How many s, p and d electrons does Ac⁷³⁺ have?

Ac⁷³⁺ (sulfur-like actinium) has 16 electrons and a fixed nucleus, with H = Σᵢ(−½∇ᵢ² − 89/rᵢ) + W (continuum, nonrelativistic, atomic units), where W sums 1/rᵢⱼ over 120 pairs. Let n count the electrons with orbital angular momentum l. Bound ⟨n⟩ in an exact ground state, of energy E.

Bounds are rounded outwards (lower ones down, upper ones up). The gap and percentages come from the printed numbers.

The Hartree–Fock determinant [Ne] 3s² 3p⁴ ³P gives E ≤ −17168. So for any number t, a lower bound L on H + tn gives, in the ground state, t⟨n⟩ ≥ L − E ≥ L + 17168. Smearing the 16 electrons to Gaussians of width s lowers their repulsion, and their difference from a screening charge (charges q shaped like exp(−r²/a²)) has a positive Coulomb energy. Dropping that square gives Onsager's inequality W ≥ Σᵢu(rᵢ) − D, with u(r) = maxₛ[Σq erf(r/√(a² + s²))/r − 1/(√(2π)s)] and D = ΣΣqq′/√(π(a² + a′²)). That leaves independent electrons, whose lowest levels we add up. At t = 0, (q, a) = (1.8, 0.017), (6.6, 0.049), (7.5, 0.14) gives D ≤ 1334.02 (the unrounded sum of self-energies near 76.0, 355, 160 and cross terms near 258, 108, 377). At a few radii, with one term for each Gaussian and the smeared electron's self-energy last, adding the terms as rounded:

r | best s | u(r) | screened charge 89 − ru
0.01 | 0.012 | 91 + 146 + 60 − 33 = 264 | 86.4
0.02 | 0.014 | 72 + 139 + 60 − 28 = 243 | 84.1
0.05 | 0.025 | 35.3 + 105.8 + 57.1 − 16.0 = 182.2 | 79.9
0.1 | 0.044 | 18.0 + 63.9 + 49.9 − 9.1 = 122.7 | 76.7
0.2 | 0.088 | 9.0 + 32.8 + 34.2 − 4.5 = 71.5 | 74.7

Lower bounds on the filled levels of −½∇² − 89/r + u are 1s² −3712.31, 2s² −828.67, 2p⁶ −813.41, 3s² −343.14, 3p⁴ −337.06, so E ≥ −15996.94 − 1334.02 ≥ −17331. That gap, 163 or 0.95% of the upper bound's size, gets divided by t, so t can't be small, while a large t distorts the atom.

The term tn shifts every level of one l by t, so t > 0 bounds the count from below and t < 0 from above. Each time the screening is refitted and the levels are refilled. An l that the determinant leaves empty is only lowered. The table has the best t of a round series, and, if that gives information, a smaller and a larger one.

l | t | L | count
s | 200 | −16519 | ≥ 3.2
s | 500 | −15319 | ≥ 3.6
s | 1000 | −14313 | ≥ 2.8
s | −70 | −17751 | ≤ 8.4
s | −150 | −18231 | ≤ 7.1
s | −300 | −19578 | ≤ 8.1
p | 200 | −16091 | ≥ 5.3
p | 500 | −14321 | ≥ 5.6
p | 1000 | −14311 | ≥ 2.8
p | −200 | −19719 | ≤ 12.8
p | −500 | −23319 | ≤ 12.4
p | −1000 | −30019 | ≤ 12.9
d | −200 | −18457 | ≤ 6.5
d | −500 | −20290 | ≤ 6.3
d | −1000 | −26617 | ≤ 9.5

With the s levels raised by 500, (q, a) = (1.8, 0.017), (6.7, 0.049), (7.4, 0.14) gives D ≤ 1343.69 and, per electron, the lower bounds 1s² −3210.98, 2p⁶ −812.64, 3p⁶ −336.85, 2s² −328.04, so H + tn ≥ −13974.98 − 1343.69 ≥ −15319. Compared with t = 0, the filling has 2 more in 3p, with 2 fewer in 3s. Hence the s count is ≥ (−15319 + 17168)/500 ≥ 3.6.

With the s levels lowered by 150, (q, a) = (1.8, 0.017), (6.6, 0.049), (7.5, 0.14) gives D ≤ 1334.02 and, per electron, the lower bounds 1s² −3862.31, 2s² −978.67, 2p⁶ −813.41, 3s² −493.14, 3p⁴ −337.06, so H + tn ≥ −16896.94 − 1334.02 ≥ −18231. The filling is that of t = 0. Hence the s count is ≤ (−18231 + 17168)/(−150) ≤ 7.1.

With the p levels lowered by 500, (q, a) = (1.8, 0.017), (6.7, 0.049), (7.4, 0.14) gives D ≤ 1343.69 and, per electron, the lower bounds 1s² −3710.98, 2p⁶ −1312.64, 3p⁶ −836.85, 2s² −828.04, so H + tn ≥ −21974.98 − 1343.69 ≥ −23319. Compared with t = 0, the filling has 2 more in 3p, with 2 fewer in 3s. Hence the p count is ≤ (−23319 + 17168)/(−500) ≤ 12.4.

Taking the best rows, and that each count lies between 0 and 16:

l | determinant | certified
s | 2 + 2 + 2 | 3.6 to 7.1
p | 6 + 4 | 5.6 to 12.4
d | 0 | 0.0 to 6.3

The lower bounds account for 9.2 of the 16 electrons, or 58%. The table shows a positive mean count for s and p, and leaves that open for d.